Anticommutation bounds for the Kitaev–Heisenberg model on a 10-site fragment of the honeycomb lattice

With Pauli matrices X, Y, Z on 10 sites, H is the sum of
−2XᵢXⱼ − YᵢYⱼ − ZᵢZⱼ on i–j = 3–6, 4–5, 8–9
−XᵢXⱼ − 2YᵢYⱼ − ZᵢZⱼ on i–j = 1–4, 2–5, 6–9, 8–10
−XᵢXⱼ − YᵢYⱼ − 2ZᵢZⱼ on i–j = 2–3, 4–7, 5–8
Bound its lowest eigenvalue E₀.

Bounds, including those on the stars' eigenvalues, are rounded outwards (lower ones down, upper ones up). Percentages come from the printed bounds.

The 30 terms alone give E₀ ≥ −10×2 − 20×1 = −40. If strings P anticommute in pairs, (Σ cP)² = Σ c². Split H into such groups, and add up their minima:
  −2X₃X₆ − 2Y₆Y₉ ≥ −√8
  −Y₃Y₆ − Z₆Z₉ ≥ −√2
  −Z₃Z₆ − X₆X₉ ≥ −√2
  −2X₄X₅ − 2Y₁Y₄ − 2Z₄Z₇ ≥ −√12
  −Y₄Y₅ − Z₁Z₄ − X₄X₇ ≥ −√3
  −Z₄Z₅ − X₁X₄ − Y₄Y₇ ≥ −√3
  −2X₈X₉ − 2Y₈Y₁₀ − 2Z₅Z₈ ≥ −√12
  −Y₈Y₉ − Z₈Z₁₀ − X₅X₈ ≥ −√3
  −Z₈Z₉ − X₈X₁₀ − Y₅Y₈ ≥ −√3
  −X₂X₅ − Y₂Y₃ ≥ −√2
  −2Y₂Y₅ − 2Z₂Z₃ ≥ −√8
  −Z₂Z₅ − X₂X₃ ≥ −√2
So E₀ ≥ −2×√8 − 4×√2 − 2×√12 − 4×√3 ≥ −25.171.

Or split H into stars, each with half of each of one site's bonds. Their lowest eigenvalues are at least −1.001 for {1,7,10}, −1.68 for {2,3,6,9} and −2.225 for {4,5,8}, so E₀ ≥ −16.398.

From above, take a stabilizer state with X₃X₆ = X₄X₅ = X₈X₉ = X₁X₄ = X₂X₅ = X₆X₉ = X₈X₁₀ = X₂X₃ = X₄X₇ = +1. Then X₅X₈ = X₃X₆·X₈X₉·X₂X₅·X₆X₉·X₂X₃ = +1. The other 20 terms average 0, as each anticommutes with one of these (Y₃Y₆ with X₆X₉, Z₃Z₆ with X₆X₉, Y₄Y₅ with X₁X₄, Z₄Z₅ with X₁X₄, Y₈Y₉ with X₆X₉, Z₈Z₉ with X₆X₉, Y₁Y₄ with X₄X₅, Z₁Z₄ with X₄X₅, …). So E₀ ≤ −3×2 − 7×1 = −13.

Diagonalization certifies −14.84613 ≤ E₀ ≤ −14.84612. Relative to that upper bound, the groups are 70% off, the stars 10% and the stabilizer state 12%. A moment bound minimizes ⟨H⟩ requiring only ⟨O†O⟩ ≥ 0, for O in the span of 1 and:
  the 30 single Paulis (135 moments after symmetry): no gain over −40
  the 30 terms, knowing only which anticommute (Lovász): E₀ ≥ −25.129, 69% off
  the terms, with their true products (357 moments): E₀ ≥ −15.658, 5.5% off
  + all strings on a site or bond (807 moments, 0.3 s): E₀ ≥ −15.225, 2.6% off
  + products of touching terms (3240 moments, 8 s): E₀ ≥ −14.865, 0.13% off

Uncertified means of each type of term:
term | Lovász | last relaxation | a ground state
XX on 3–6, 4–5, 8–9 | 0.600 | 0.263 | 0.247
YY on 3–6, 4–5, 8–9 | 0.600 | 0.871 | 0.910
ZZ on 3–6, 4–5, 8–9 | 0.600 | −0.193 | −0.212
XX on 1–4, 2–5, 6–9, … | 0.655 | 0.023 | 0.014
YY on 1–4, 2–5, 6–9, … | 0.655 | 0.885 | 0.905
ZZ on 1–4, 2–5, 6–9, … | 0.655 | 0.057 | 0.043
XX on 2–3, 4–7, 5–8 | 0.621 | −0.287 | −0.299
YY on 2–3, 4–7, 5–8 | 0.621 | 0.893 | 0.932
ZZ on 2–3, 4–7, 5–8 | 0.621 | 0.340 | 0.318